Hydrogen in a hard sphere with a field gradient and an electric field

In atomic units and without spin, H = ½p² − 1/r + 0.6(2z² − x² − y²) + 2z in the continuum ball r < 2, with ψ = 0 at its wall. Enclose E, the lowest level with L_z = 2. Levels are counted within that sector.

Bounds are rounded outwards (lower ones and floors down, upper ones up). Gaps come from the printed numbers.

Split off U = 0.6(2z² − x² − y²) + 2z, which is at least −2.4 − 4 = −6.4 in the ball. The rest separates, and local energies bound its first levels:
level | orbital | at least | with U = −6.4
1 | 3d | 3.327 | −3.073
2 | 4f | 5.342 | −1.058
3 | 5g | 7.646 | 1.246
4 | 4d | 9.314 | 2.914
5 | 6h | 10.245 | 3.845
6 | 5f | 12.631 | 6.231

Try f = r²(2 − r)Y(2, 2), where Y(ℓ, m) are normalized spherical harmonics with Condon–Shortley signs.
  (2z² − x² − y²)Y(2, 2) = r²[−(4/7)Y(2, 2) + (2√3/7)Y(4, 2)], and ⟨r²⟩ = 112/55.
  zY(2, 2) = r[(√7/7)Y(3, 2)], and ⟨r⟩ = 7/5.
With ⟨½p²⟩ = 9/2 and ⟨1/r⟩ = 3/4, E ≤ 4.5 − 0.75 − 192/275 ≤ 3.052, and the variance is 9.227. Temple's bound E ≥ ⟨H⟩ − variance/(ρ − ⟨H⟩) needs a floor ρ under level 2 but above ⟨H⟩, and −1.058 is too low.

To raise it, replace U by sU − 6.4(1 − s), so that every level rises with s. A floor ρ for one level then stays valid at larger s. There, each negative root of (H − ρ)v = μ(H − ρ)²v in a basis gives a floor ρ + 1/μ for one of the levels below (Lehmann). With 105 polynomials, and each s chosen beforehand from their Ritz values:
s | floor used | new floors, from level 1 | seconds, given the matrices
0.3 | 6.231 for level 6 | −1.372, 0.834, 3.223, 4.669, 5.876 | 0.005
0.45 | 5.876 for level 5 | −0.548, 1.759, 4.193, 5.540 | 0.004
0.65 | 5.540 for level 4 | 0.531, 2.971, 5.464 | 0.004
1 | 5.464 for level 3 | 2.378, 5.038 | 0.004
With ρ = 5.038 as the floor for level 2, the single function f gives E ≥ 3.0518 − 9.227/1.986 ≥ −1.6. Four orthogonal functions, each normalized, do better:
function | row of H | row of H² | coefficient
r²(2 − r)Y(2, 2) | 3.0518, 1.5567, 1.0787, 0 | 18.5403, 44.5265, 11.4951, 5.6840 | 50
r²(2 − r)(r − 7/5)Y(2, 2) | 1.5567, 10.5121, 0.3904, 0.9376 | 44.5265, 214.4143, 11.7840, 29.6091 | −11
r³(2 − r)Y(3, 2) | 1.0787, 0.3904, 6.1875, 2.9924 | 11.4951, 11.7840, 66.2026, 128.8867 | −16
r³(2 − r)(r − 3/2)Y(3, 2) | 0, 0.9376, 2.9924, 15.9792 | 5.6840, 29.6091, 128.8867, 516.4961 | 4
That mixture has ⟨H⟩ ≈ 6974.7261/2893 ≈ 2.4109, ⟨H²⟩ ≈ 17453.8431/2893 ≈ 6.0331 and variance 0.221, so 2.326 ≤ E ≤ 2.411.

Lehmann's lower bound is Temple's for the best mixture. Here it and Ritz's upper bound use polynomials in r, x, y and z that vanish at the wall, and Δ ≈ 2.66 is the distance to level 2.
degree | functions | Lehmann from 5.038 | Ritz | gap/Δ | seconds, given the matrices
3 | 1 | −1.6 | 3.1 | 1.8 | 0.003
4 | 3 | 2.18 | 2.48 | 0.11 | 0.003
5 | 6 | 2.353 | 2.389 | 0.014 | 0.003
6 | 10 | 2.364 | 2.381 | 0.0064 | 0.003
7 | 15 | 2.37739 | 2.37826 | 3.3e-4 | 0.003
9 | 28 | 2.378143 | 2.378162 | 7.1e-6 | 0.004
11 | 45 | 2.37816036 | 2.37816052 | 6.0e-8 | 0.005
The first floor, −1.058, is below E itself.

The best function has ⟨2z² − x² − y²⟩ ≈ −1.01 (f has −1.16) and ⟨z⟩ ≈ −0.289 (f has 0), and its largest weights are 0.89796 on Y(2, 2), 0.09957 on Y(3, 2), 0.00126 on Y(4, 2), 0.00120 on Y(5, 2) and 4.8e-6 on Y(7, 2) (uncertified).

Scaling the applied fields:
factor | steps in s | level 2's floor before | after | lower | upper
0.1 | 1 | 4.702 | 5.339 | 3.26365 | 3.26366
0.3 | 1 | 3.422 | 5.314 | 3.10833 | 3.10834
0.7 | 3 | 0.862 | 5.190 | 2.71806 | 2.71807
1 | 4 | −1.058 | 5.038 | 2.37816 | 2.37817
1.3 | 6 | −2.978 | 4.845 | 2.01048 | 2.01049